The terms of spin 2 of f⁸ with contact repulsion: a test of Hund's first rule by pair counting

Eight spin-½ fermions occupy the 14 states of one l = 3 shell, without spin–orbit coupling. With n_λ the number of pairs of orbital angular momentum λ,
H = 100 n₀ + 27 n₂ + 18 n₄ + 23 n₆,
scaled and rounded from a contact repulsion. Bound E, the lowest of the 16 terms of spin 2, and compare it with the term that Hund's rules pick.

Bounds are rounded outwards (lower ones down, upper ones up), and the distance to Hund's term up. Gaps and percentages come from the printed numbers.

Hund's term ⁷F occurs once and contains the determinant with m = 3, …, −3 up and m = 3 down. That has n₀ = 1/7, n₁ = 24/7, n₂ = 5/7, n₃ = 8, n₄ = 9/7, n₅ = 88/7 and n₆ = 13/7, so E(⁷F) ≈ 99.43. Likewise m = 3, 2, 1, 0, −1, −2 up and m = 3, 2 down is a ⁵L state with n₀ = 1/7, n₁ = 18/7, n₂ = 5/6, n₃ = 13/2, n₄ = 51/22, n₅ = 167/14 and n₆ ≈ 3.71, so, from the unrounded numbers, E ≤ 163.8.

Minimizing ⟨H⟩ over mean n_λ ≥ 0, under conditions that every state obeys, bounds E from below. Of the 28 pairs, spin 2 makes Y = n₁ + n₃ + n₅ = S(S + 1)/2 + 3·8·6/8 = 21 triplets. So E ≥ 126.0, at n₁ = 21 and n₄ = 7. The squares of the charge and spin multipoles of rank k ≤ 6 can't be negative: G_k = 8 + 2 Σ R_k n_λ ≥ 0 and G′_k = 24 + 2 (Σ_(λ odd) − 3 Σ_(λ even)) R_k n_λ ≥ 0, with the 6j symbol R_k = 7(−1)^λ{3 3 λ; 3 3 k}. The six holes form pairs too. In a channel of w = 2λ + 1 (singlet) or 3(2λ + 1) (triplet) states, reordering the operators counts h_λ = n_λ + w(1 − 2·8/14) ≥ 0 of them, so n₀ ≥ 1/7, n₁ ≥ 9/7, n₂ ≥ 5/7, n₃ ≥ 3, n₄ ≥ 9/7, n₅ ≥ 33/7 and n₆ ≥ 13/7. With v particles unpaired (the seniority), the quasi-spin Casimir gives n₀ = (8 − v)(8 − v)/28. The levels divide into 5 with v = 4 and 11 with v = 6, so n₀ ≤ 4/7.

Each step imposes the violated condition that raises the bound most. Only the closest runners-up are named.
1. Imposing n₀ ≥ 1/7 gives E ≥ 137.7, at n₀ = 1/7, n₁ = 21 and n₄ = 48/7. In its place, n₆ ≥ 13/7 would give 135.2, n₂ ≥ 5/7 would give 132.4 and n₃ ≥ 3 would give no gain.
2. Imposing n₆ ≥ 13/7 gives E ≥ 147.0, at n₀ = 1/7, n₁ = 21, n₄ = 5 and n₆ = 13/7. In its place, n₂ ≥ 5/7 would give 144.1, n₃ ≥ 3 would give no gain and n₅ ≥ 33/7 would give no gain.
3. Imposing n₂ ≥ 5/7 gives E ≥ 153.4, at n₀ = 1/7, n₁ = 21, n₂ = 5/7, n₄ = 30/7 and n₆ = 13/7. In its place, n₃ ≥ 3 would give no gain.
4. Imposing n₃ ≥ 3 gains nothing, but moves the minimum to n₀ = 1/7, n₁ = 18, n₂ = 5/7, n₃ = 3, n₄ = 30/7 and n₆ = 13/7.
5. Imposing n₅ ≥ 33/7 gains nothing, but moves the minimum to n₀ = 1/7, n₁ = 93/7, n₂ = 5/7, n₃ = 3, n₄ = 30/7, n₅ = 33/7 and n₆ = 13/7.
6. G₁ = 8 − (12 n₀ + 11 n₁ + 9 n₂ + 6 n₃ + 2 n₄ − 3 n₅ − 9 n₆)/6 is −17 there. Imposing G₁ ≥ 0 gains nothing, but moves the minimum to n₀ = 1/7, n₂ = 5/7, n₃ = 37/3, n₄ = 30/7, n₅ = 26/3 and n₆ = 13/7.
7. Imposing n₁ ≥ 9/7 gains nothing, but moves the minimum to n₀ = 1/7, n₁ = 9/7, n₂ = 5/7, n₃ = 31/3, n₄ = 30/7, n₅ = 197/21 and n₆ = 13/7.
8. G₂ = 8 + (60 n₀ + 45 n₁ + 19 n₂ − 10 n₃ − 30 n₄ − 25 n₅ + 25 n₆)/30 is −10/3 there. Imposing G₂ ≥ 0 gains nothing, but moves the minimum to n₀ = 1/7, n₁ = 24/7, n₂ = 5/7, n₃ = 7, n₄ = 30/7, n₅ = 74/7 and n₆ = 13/7.
Now all 20 hold. The linear program's multipliers give a certificate, in which no term after the first is negative in this sector. Using Σ n_λ = 28,
H = 1074/7 + 82 h₀ + 5 h₆ + 9 h₂ − 18 (Y − 21) ≥ 1074/7.

The best S = 2 vector in 17 determinants, with n_λ ≈ 0.14, 3.59, 1.01, 6.88, 3.42, 10.53, 2.43, gives E ≤ 159.0. Its excess of 5.6 over 153.4 comes from the certificate's terms (multiplier times value in the unrounded state), led by 5·0.571 for h₆ (51%) and 9·0.298 for h₂ (48%). The other 1% is rounding. The linear program (3 ms) leaves a gap of 9.4% of 59.6, that vector's distance to ⁷F. For O cubic in the fermion operators, O†O + OO† ≥ 0 has no three-body part. These T1 and T2 conditions (80 ms) raise the bound to 156.1 (gap 4.9%).
So 56.6 ≤ E − E(⁷F) ≤ 59.6, with the lower bound from the run with T1 and T2, whose own certificate isn't printed. The terms of spin 2 obey Hund's first rule, as the sum rules already show.

Lower and upper bounds on the lowest term of each spin, measured from ⁷F:
S | how many | linear program | + T1, T2 | at most
3 | 1 | 0.0 | 0.0 | 0.0
2 | 16 | 53.9 | 56.6 | 59.6
1 | 56 | 89.9 | 96.6 | 100.7
0 | 46 | 109.9 | 116.7 | 121.1
The ground state has S = 3, and a change of spin costs at least 56.6.